Conditions for an energy difference from 2-RDM bounds: 6 electrons in 6 orbitals of the molecule CC(O)CF

The molecule C₃H₇FO (SMILES CC(O)CF, with its heavy atoms numbered from the left). Bond lengths in Å: C2–C4 1.54; C4–F 1.37; C4–H12 1.09. We keep 6 electrons in 6 localized RHF/6-31G orbitals, and freeze the other 36. Filled in the mean field: 1 = σ(C4–F), 2 = σ(C2–C4), 3 = σ(C4–H12). Empty: 4 = σ*(C4–F), 5 = σ*(C2–C4), 6 = σ*(C4–H12).

H = Σ h_pq E_pq + ½ Σ (pq|rs)(E_pq E_rs − δ_qr E_ps), where E_pq = a_p†a_q + b_p†b_q, and a and b annihilate up and down electrons. Our bounds are for this finite model, defined by these rounded integrals, with h_pq = h_qp, (pq|rs) = (qp|rs) = (rs|pq) and all others zero. Repulsion integrals under 15 were replaced by their mean field. All energies are in millihartree.
h11 = −3532, h22 = −3034, h33 = −2986, h44 = −2480, h55 = −2091, h66 = −2105, h12 = −111, h13 = −118, h14 = −155, h15 = 48, h16 = −45, h23 = −147, h24 = −39, h25 = 349, h26 = −53, h34 = −49, h35 = 61, h36 = −352, h45 = −6, h46 = 12, h56 = −45
(11|11) = 891, (11|22) = 383, (11|33) = 389, (11|44) = 698, (11|55) = 385, (11|66) = 394, (22|22) = 701, (22|33) = 410, (22|44) = 444, (22|55) = 629, (22|66) = 412, (33|33) = 698, (33|44) = 453, (33|55) = 408, (33|66) = 640, (44|44) = 653, (44|55) = 443, (44|66) = 455, (55|55) = 615, (55|66) = 409, (66|66) = 636
(14|14) = 184, (23|23) = 17, (24|24) = 25, (25|25) = 155, (26|26) = 19, (34|34) = 29, (35|35) = 20, (36|36) = 160, (45|45) = 26, (46|46) = 26, (56|56) = 20
(11|12) = 16, (11|13) = 16, (11|14) = −148, (11|24) = 36, (11|25) = −86, (11|34) = 40, (11|36) = 87, (11|45) = −32, (11|46) = 26, (11|56) = 22, (22|14) = 79, (22|15) = −24, (22|23) = 16, (22|34) = −16, (22|35) = −30, (22|36) = 97, (22|46) = −25, (33|14) = 80, (33|16) = 23, (33|23) = 22, (33|24) = −17, (33|25) = −96, (33|26) = 26, (33|45) = 24, (44|14) = −27, (44|24) = 18, (44|25) = −111, (44|34) = 22, (44|36) = 112, (44|56) = 18, (55|14) = 76, (55|15) = −19, (55|35) = −23, (55|36) = 98, (55|46) = −18, (66|14) = 79, (66|16) = 18, (66|25) = −100, (66|26) = 18, (66|45) = 17
(13|34) = 15, (14|15) = −15, (14|25) = −33, (14|36) = 34, (23|26) = 16, (23|35) = −16, (23|56) = −15, (24|45) = −23, (25|36) = −43, (26|56) = −18, (34|46) = 23, (35|56) = 17

Let Δ be the energy of the lowest doublet with 5 electrons less that of the lowest singlet with 6, which is an ionization energy within these orbitals. The difference of two lower bounds only estimates Δ. A rigorous window takes each lower bound against the other state's upper bound, so its width is the sum of the two gaps. Which conditions narrow it? The variational 2-RDM (two-electron reduced density matrix) lower bound, or bootstrap, is a semidefinite program. Its unknowns are the one- and two-body moments (expectation values), and it minimizes ⟨H⟩ under conditions that the true state meets. The moments that it finds, the minimizer, need not be those of any state. They can be taken real, and averaged over spin rotations. For an open shell, averaging over rotations makes the program smaller but the bound weaker. We start with the sum rules ⟨N⟩ = 6, ⟨E_pq N⟩ = 6⟨E_pq⟩ and ⟨S²⟩ = 0 for the singlet, or ⟨N⟩ = 5, ⟨E_pq N⟩ = 5⟨E_pq⟩ and ⟨S²⟩ = ¾ for the doublet, and with ⟨O†O⟩ ≥ 0 for every O that removes two electrons (the P condition), adds two (Q) or moves one (G). At each step we try further conditions, going on to larger ones, up to a limit, if none gains much. We shortlist them by their results, and from that list keep for both states the cheapest that narrows the window at least half as much as the best. Where a cost differs between the states we give the larger.

For orbital 1, say, α1 = a1†a1, β1 = b1†b1, α1′ = 1 − α1, n1 = E11, m1 = 2 − n1, q1 = n1 − 1, S1 is its spin, and z1, s1 and d1 project on zero, single and double occupation. Numbers are computed in floating point unless they are called proved. Proved bounds are rounded outwards. Unproved energies and gains can be off by 1 in their last digit, as we round them so that they add up. Working uses the printed numbers, an expectation value given without working uses the unrounded moments, and a 0 may be a small number rounded.

The upper bounds come from trial states. Their main configurations are given as the number of electrons in each orbital, with their weights rounded down.
With 6 electrons, the lowest singlet eigenvector is at −12170.038, with 222000 97.4%, 220002 0.80%, 202020 0.69%, 022200 0.65%, 211011 0.12%, 121101 0.05%.
With 5 electrons, the lowest doublet eigenvector is at −11558.892, with 221000 62.6%, 212000 33.2%, 211010 0.80%, 121100 0.50%, 211001 0.47%, 021200 0.47%.
They put Δ at 611.146.

Step 1. P, Q and G leave gaps of 2.320 and 7.232. So the difference of the two lower bounds has an error of −4.912, and the window on Δ has width 9.552.

We look at the singlet. We show a few of the moments, rounded, in units of 10⁻⁵. We mostly pick ones that differ a lot from the trial state's, or that a test below depends on.
moment | meaning | trial state | minimizer
d4 | σ*(C4–F) doubly occupied | 709 | 795
m3n4 | holes in σ(C4–H12) times electrons in σ*(C4–F) | 180 | 1284
n4n5 | electrons in σ*(C4–F) times electrons in σ*(C2–C4) | 89 | 1115
n4n6 | electrons in σ*(C4–F) times electrons in σ*(C4–H12) | 89 | 1172
S1·S4 | spin correlation of σ(C4–F) and σ*(C4–F) | −91 | −77
E52² | a pair from σ(C2–C4) to σ*(C2–C4) | −16767 | −17285
E63² | a pair from σ(C4–H12) to σ*(C4–H12) | −17983 | −18484
Against the trial state, the minimizer changes the terms of H that move no electrons by +3.67. Among the others, it saves most on moving a pair from σ(C4–H12) to σ*(C4–H12) (−0.80), then a pair from σ(C2–C4) to σ*(C2–C4) (−0.80), then a pair from σ(C4–H12) to σ*(C4–F) (−0.57).
With K = n4 + n5 + n6 electrons excited, ⟨K(K − 1)⟩/⟨K⟩ would be 1 for double excitations alone. It is 1.03 in the trial state and 2.04 in the minimizer, whose excitations come in larger bunches.

To find the numbered tests, we scan thousands of simple inequalities at the minimizer, and pick a few that it breaks, favouring short ones with a large estimated gain. For contrast, we sometimes add one that it meets.

(1) An odd number of electrons in σ(C4–F) leaves a net spin. With Y = m1 − 1 and T = S1 + 2 S4, Y + 2Tz is odd, so its square is at least 1, and averaging over rotations gives 3Y² + 4T² ≥ 3.
⟨Y²⟩ = ⟨1 − m1 + 2 z1⟩ = 100000 − 1609 + 2(715) = 99821
⟨T²⟩ = ⟨¾ s1 + 3 s4 + 4 S1·S4⟩ = ¾(180) + 3(81) + 4(−77) = 70
⟨3Y² + 4T² − 3⟩ = 3(99821) + 4(70) − 300000 = −257, which is impossible. The trial state gives 132.

(2) X = m3 − n6, or 2 less the electrons in σ(C4–H12) and σ*(C4–H12), takes integer values, so X² ≥ X.
⟨X⟩ = ⟨m3 − n6⟩ = 2060 − 2011 = 49
⟨X²⟩ = ⟨m3 + n6 + 2 z3 + 2 d6 − 2 m3n6⟩ = 2060 + 2011 + 2(951) + 2(902) − 2(3835) = 107
⟨½X(X − 1)⟩ = ½(107) − ½(49) = 29, so it holds. The trial state gives 55.

We look at the doublet. The unit is now 10⁻⁴.
moment | meaning | trial state | minimizer
m2 | holes in σ(C2–C4) | 3640 | 3810
q3 | excess electrons in σ(C4–H12) | 3385 | 3512
q3n5 | excess electrons in σ(C4–H12) times electrons in σ*(C2–C4) | −2 | −26
S3·S4 | spin correlation of σ(C4–H12) and σ*(C4–F) | 1 | 29
E63² | a pair from σ(C4–H12) to σ*(C4–H12) | −510 | −686
Against the trial state, the minimizer changes the terms of H that move no electrons by +7.59. Among the others, it saves most on moving a pair from σ(C4–H12) to σ*(C4–H12) (−2.81), then a pair from σ(C2–C4) to σ*(C2–C4) (−2.29), then an electron from σ(C4–F) to σ*(C4–F) (−1.48).

(3) Let T = S2 + S5 + S6, the spin of σ(C2–C4), σ*(C2–C4) and σ*(C4–H12), and X = s2 − s5 − s6. If just 2 is singly occupied, X = 1 and a spin is left over, so T² ≥ ¾. Otherwise X ≤ 0. So T² ≥ ¾X.
⟨T² − ¾X⟩ = ⟨(3/2) s5 + (3/2) s6 + 2 S2·S5 + 2 S2·S6 + 2 S5·S6⟩ = (3/2)(85) + (3/2)(54) + 2(−64) + 2(−21) + 2(1) = 40.5, so it holds. The trial state gives 97.

(4) An odd number of electrons in σ*(C2–C4) and σ*(C4–H12) leaves a net spin. With Y = 2 q3 + n5 + n6 − 1 and T = S5 − S6, Y + 2Tz is odd, so 3Y² + 4T² ≥ 3.
⟨Y²⟩ = ⟨5 − 4 q3 − n5 − n6 − 4 s3 + 2 d5 + 2 d6 + 4 q3n5 + 4 q3n6 + 2 n5n6⟩ = 50000 − 4(3512) − 187 − 128 − 4(6429) + 2(51) + 2(37) + 4(−26) + 4(−68) + 2(31) = 9783
⟨T²⟩ = ⟨¾ s5 + ¾ s6 − 2 S5·S6⟩ = ¾(85) + ¾(54) − 2(1) ≈ 102
⟨3Y² + 4T² − 3⟩ = 3(9783) + 4(102) − 30000 = −243, which is impossible. The trial state gives 209.

Erdahl's T2 condition is ⟨O†O + OO†⟩ ≥ 0 for any sum O of products of a creator followed by two annihilators. The three-body terms cancel. T2′ extends T2 by letting each of its two squares add its own single annihilators, on any of the same orbitals, to O.
(5) This tests the amplitude for moving an electron from σ(C4–H12) to σ*(C4–F) with the T2′ operators u = E43a4, v = a1E13 and w = q3a4, writing (u,v) for ⟨u†v + vu†⟩.
(u,u) = ⟨n4 − d4 − 2 S3·S4⟩ = 288 − 93 − 2(29) = 137
(v,v) = ⟨m1 − z1 − 2 S1·S3⟩ = 306 − 87 − 2(−8) = 235
(w,w) = ⟨1 − s3⟩ = 10000 − 6429 = 3571
(u,v) = ⟨−¼ m1n4 + S1·S4⟩ = −¼(447) + (−64) ≈ −176
(u,w) = ⟨E43 − ½ E43n4 − E43m3⟩ = −283 − ½(16) − 51 = −342
(v,w) = ⟨−½ E41E13⟩ = −½(55) = −27.5
For O = 10u + 7v + w, (O,O) = 100(137) + 49(235) + 3571 + 140(−176) + 20(−342) + 14(−27.5) = −3079, which is impossible. The trial state gives 4458.

T1 is like T2, but for products of three annihilators. Braces limit O to some orbitals. Three sets in braces give the orbitals for each of O's three factors. Doublet or quartet limits O to that spin. We can ask that a few orbitals have a positive reduced density matrix, with only the electron numbers and spins that the other orbitals can complete. Its higher moments are new unknowns, shared with any other condition on those orbitals.
A condition's cost is its number of Lagrange multipliers: one for an equation or inequality, and r(r + 1)/2 for each spin block with r rows, which makes 2034 for P, Q and G. Its gain is the rise in the bound when we add it and solve again.
To search for good orbitals for a type of condition, we estimate the gains of many choices for one state, solve with up to three of the most promising, and list the best for that state. Other candidates may just take the orbitals of a numbered test. In all we solve with 25 conditions, and list 13.
condition | cost | singlet's gain | doublet's gain | error | width
(5) with any coefficients | 6 | 0.000 | 0.105 | −4.807 | 9.447
density matrix of {1,4} | 15 | 0.040 | 0.000 | −4.952 | 9.512
(1) for every choice of orbitals | 30 | 0.020 | 0.000 | −4.932 | 9.532
quartet T2 on {1,3,6} | 45 | 0.137 | 0.095 | −4.954 | 9.320
T1 on {1,2}{2,3}{3,4} | 88 | 0.009 | 0.507 | −4.414 | 9.036
density matrix of {2,5,6} | 105 | 0.228 | 0.332 | −4.808 | 8.992
density matrix of {3,5,6} | 105 | 0.216 | 0.415 | −4.713 | 8.921
density matrix of {2,3,5} | 105 | 0.391 | 1.073 | −4.230 | 8.088
T1 on {2,3,5,6} | 220 | 0.530 | 0.752 | −4.690 | 8.270
density matrices of {1,3,4}, {2,3,4} and {2,3,5} | 315 | 0.698 | 1.802 | −3.808 | 7.052
T2′ on {2,3,5,6}†{2}{5,6} | 336 | 0.200 | 0.044 | −5.068 | 9.308
T2′ on {1,2,3,4}†{1,3}{3,4} | 744 | 0.258 | 0.753 | −4.417 | 8.541
density matrix of {1,2,3,4} | 860 | 0.932 | 2.405 | −3.439 | 6.215
We keep the density matrices of {1,3,4}, {2,3,4} and {2,3,5}, and the gaps become 1.622 and 5.430.

Step 2. The doublet has the larger gap.
moment | meaning | trial state | minimizer
d6 | σ*(C4–H12) doubly occupied | 20 | 36
m1m2 | holes in σ(C4–F) times holes in σ(C2–C4) | 93 | 197
m1n5 | holes in σ(C4–F) times electrons in σ*(C2–C4) | 12 | 90
E63² | a pair from σ(C4–H12) to σ*(C4–H12) | −510 | −664
E32n6 | an electron from σ(C2–C4) to σ(C4–H12), times electrons in σ*(C4–H12) | −1 | −25

The negative eigenvalues of the whole T1 matrix, over spin orbitals, add up to −614 in those units, with most weight on products of the orbitals 145 (10%), 124 (9%), 146 (8%) and 134 (8%). Those of T2 add up to −2883, led by 2†14 (4%), 3†14 (3%), 1†12 (3%) and 4†14 (3%).

(6) This tests the amplitude for moving an electron from σ(C2–C4) to σ(C4–H12) with the T2 operators u = b6†a3a6, v = b6†a1a6 and w = b6†a2a6.
(u,u) = ⟨α3α6β6′ + α3′α6′β6⟩ = ⟨½ n6 − d6 + ⅔ S3·S6⟩ = ½(121) − 36 + ⅔(−39) = −1.5, which is already impossible
(v,v) = ⟨α1α6β6′ + α1′α6′β6⟩ = ⟨½ n6 − d6 + ⅔ S1·S6⟩ = ½(121) − 36 + ⅔(−5) ≈ 21.2
(w,w) = ⟨α2α6β6′ + α2′α6′β6⟩ = ⟨½ n6 − d6 + ⅔ S2·S6⟩ = ½(121) − 36 + ⅔(−17) ≈ 13.2
(u,v) = ⟨a3†a1α6 − a3†a1β6⟩ = ⟨−⅙ E31n6 − ⅓ E61E36⟩ = −⅙(9) − ⅓(−21) = 5.5
(u,w) = ⟨a3†a2α6 − a3†a2β6⟩ = ⟨−⅙ E32n6 − ⅓ E62E36⟩ = −⅙(−25) − ⅓(−5) ≈ 5.8
(v,w) = ⟨a2†a1α6 − a2†a1β6⟩ = ⟨−⅙ E21n6 − ⅓ E61E26⟩ = −⅙(−21) − ⅓(33) = −7.5
For O = 3u − v − w, (O,O) = 9(−1.5) + 21.2 + 13.2 − 6(5.5) − 6(5.8) + 2(−7.5) ≈ −62, which is impossible. The trial state gives 100. Mixing in 62/162 ≈ 38% of the trial state would repair it, so alone it can close at most that much of the gap.

We solve with 13 conditions, and list 6.
condition | cost | singlet's gain | doublet's gain | error | width
(6) alone | 1 | 0.000 | 0.039 | −3.769 | 7.013
T2 on {6}†{6}{1,2,3} | 27 | 0.000 | 0.041 | −3.767 | 7.011
T1 on {1}{1,2,4}{2,3,4,5,6} | 259 | 0.307 | 0.295 | −3.820 | 6.450
T2′ on {3,5,6}†{1,3}{2,3} | 541 | 0.000 | 0.820 | −2.988 | 6.232
doublet T1 on {1,3,4}{1,2,3,6}{2,3,4,6} | 741 | 0.421 | 0.843 | −3.386 | 5.788
density matrix of {2,3,5,6} | 860 | 0.622 | 1.654 | −2.776 | 4.776
We keep doublet T1 on {1,3,4}{1,2,3,6}{2,3,4,6}, and the gaps become 1.201 and 4.587.

Step 3. The doublet has the larger gap.
moment | meaning | trial state | minimizer
m1m2 | holes in σ(C4–F) times holes in σ(C2–C4) | 93 | 193
m1n5 | holes in σ(C4–F) times electrons in σ*(C2–C4) | 12 | 113
n4n5 | electrons in σ*(C4–F) times electrons in σ*(C2–C4) | 7 | 74
E52² | a pair from σ(C2–C4) to σ*(C2–C4) | −936 | −1022
E63² | a pair from σ(C4–H12) to σ*(C4–H12) | −510 | −633

We solve with 20 conditions, and list 8.
condition | cost | singlet's gain | doublet's gain | error | width
T1 on {1,2,4,5} | 220 | 0.226 | 0.225 | −3.387 | 5.337
doublet T1 on {1,2}{4,5}{2,3,4,5} | 253 | 0.153 | 0.182 | −3.357 | 5.453
quartet T2 on {2,3,5,6} | 300 | 0.168 | 0.361 | −3.193 | 5.259
T1 on {1,2,5}{2,3,5}{2,4,6} | 861 | 0.292 | 0.846 | −2.832 | 4.650
T1 on {1,2,3,5,6} | 875 | 0.225 | 0.778 | −2.833 | 4.785
T2′ on {3,4,5,6}†{1,2}{2,3,4} | 1806 | 0.083 | 1.456 | −2.013 | 4.249
doublet T1 | 2485 | 0.776 | 2.422 | −1.740 | 2.590
all of T1 | 2695 | 0.782 | 2.440 | −1.728 | 2.566
We keep doublet T1, and the gaps become 0.425 and 2.165.

Step 4. The doublet has the larger gap.
moment | meaning | trial state | minimizer
m1m2 | holes in σ(C4–F) times holes in σ(C2–C4) | 93 | 139
m1n5 | holes in σ(C4–F) times electrons in σ*(C2–C4) | 12 | 50
n4n5 | electrons in σ*(C4–F) times electrons in σ*(C2–C4) | 7 | 44
E52² | a pair from σ(C2–C4) to σ*(C2–C4) | −936 | −977
E63² | a pair from σ(C4–H12) to σ*(C4–H12) | −510 | −592

We solve with 8 conditions, and list 3.
condition | cost | singlet's gain | doublet's gain | error | width
quartet T2 on {2,3,5,6} | 300 | 0.007 | 0.056 | −1.691 | 2.527
T1 on {3,4,5}{1,2,3,4,5}{1,3,4,5,6} | 1786 | 0.006 | 0.018 | −1.728 | 2.566
T2′ on {3,4,5,6}†{2,3}{1,2,3,5} | 2040 | 0.067 | 0.751 | −1.056 | 1.772
We keep T2′ on {3,4,5,6}†{2,3}{1,2,3,5}, and the gaps become 0.358 and 1.414.

Step 5. The doublet has the larger gap.
moment | meaning | trial state | minimizer
m1n5 | holes in σ(C4–F) times electrons in σ*(C2–C4) | 12 | 39
m1n6 | holes in σ(C4–F) times electrons in σ*(C4–H12) | 11 | 44
n4n6 | electrons in σ*(C4–F) times electrons in σ*(C4–H12) | 6 | 32
E52² | a pair from σ(C2–C4) to σ*(C2–C4) | −936 | −968
E63² | a pair from σ(C4–H12) to σ*(C4–H12) | −510 | −553

We solve with 14 conditions, and list 7.
condition | cost | singlet's gain | doublet's gain | error | width
T1 on {1,2,3,4} | 220 | 0.001 | 0.000 | −1.057 | 1.771
density matrix of {1,2,3,4} | 860 | 0.080 | 0.321 | −0.815 | 1.371
T2′ on {3,4,5,6}†{1,2}{1,3,4} | 1806 | 0.000 | 0.151 | −0.905 | 1.621
all of T1 | 2695 | 0.014 | 0.010 | −1.060 | 1.748
T2′ on {1,2,3,4} | 2928 | 0.023 | 0.116 | −0.963 | 1.633
quartet T2 | 4095 | 0.092 | 0.290 | −0.858 | 1.390
T2 on {1,2,3,4,5,6}†{1,2,3,4}{1,2,3,5} | 11421 | 0.102 | 0.244 | −0.914 | 1.426
We keep the density matrix of {1,2,3,4}, and the gaps become 0.278 and 1.093.

Step 6. The doublet has the larger gap.
moment | meaning | trial state | minimizer
m1n6 | holes in σ(C4–F) times electrons in σ*(C4–H12) | 11 | 31
n4n6 | electrons in σ*(C4–F) times electrons in σ*(C4–H12) | 6 | 21
n5n6 | electrons in σ*(C2–C4) times electrons in σ*(C4–H12) | 9 | 27
E52² | a pair from σ(C2–C4) to σ*(C2–C4) | −936 | −961
E63² | a pair from σ(C4–H12) to σ*(C4–H12) | −510 | −540

We solve with 4 conditions, and list 3.
condition | cost | singlet's gain | doublet's gain | error | width
density matrix of {2,3,5,6} | 860 | 0.036 | 0.267 | −0.584 | 1.068
all of T1 | 2695 | 0.014 | 0.022 | −0.807 | 1.335
quartet T2 | 4095 | 0.044 | 0.140 | −0.719 | 1.187
We keep the density matrix of {2,3,5,6}, and the gaps become 0.242 and 0.826.

For comparison, P, Q and G would leave 0.424 and 2.314 with all of T1 at a cost of 2695, or 0.021 and 0.137 with all of T2′ at a cost of 30201.

For the member of the multiplet with Sz = S, which S₊ annihilates, instead of the average over rotations, P, Q and G alone would cost 5772 and leave an energy gap of 2.297 for the doublet.

For the conditions that we kept, the Lagrange multipliers write H as a constant plus terms with nonnegative expectation values (a sum-of-squares certificate, too long to print). Rounding them and the trial states, checking in exact arithmetic and rounding the result outwards proves −12170.281 ≤ E(singlet) ≤ −12170.038 and −11559.718 ≤ E(doublet) ≤ −11558.891.
So 610.320 ≤ Δ ≤ 611.390.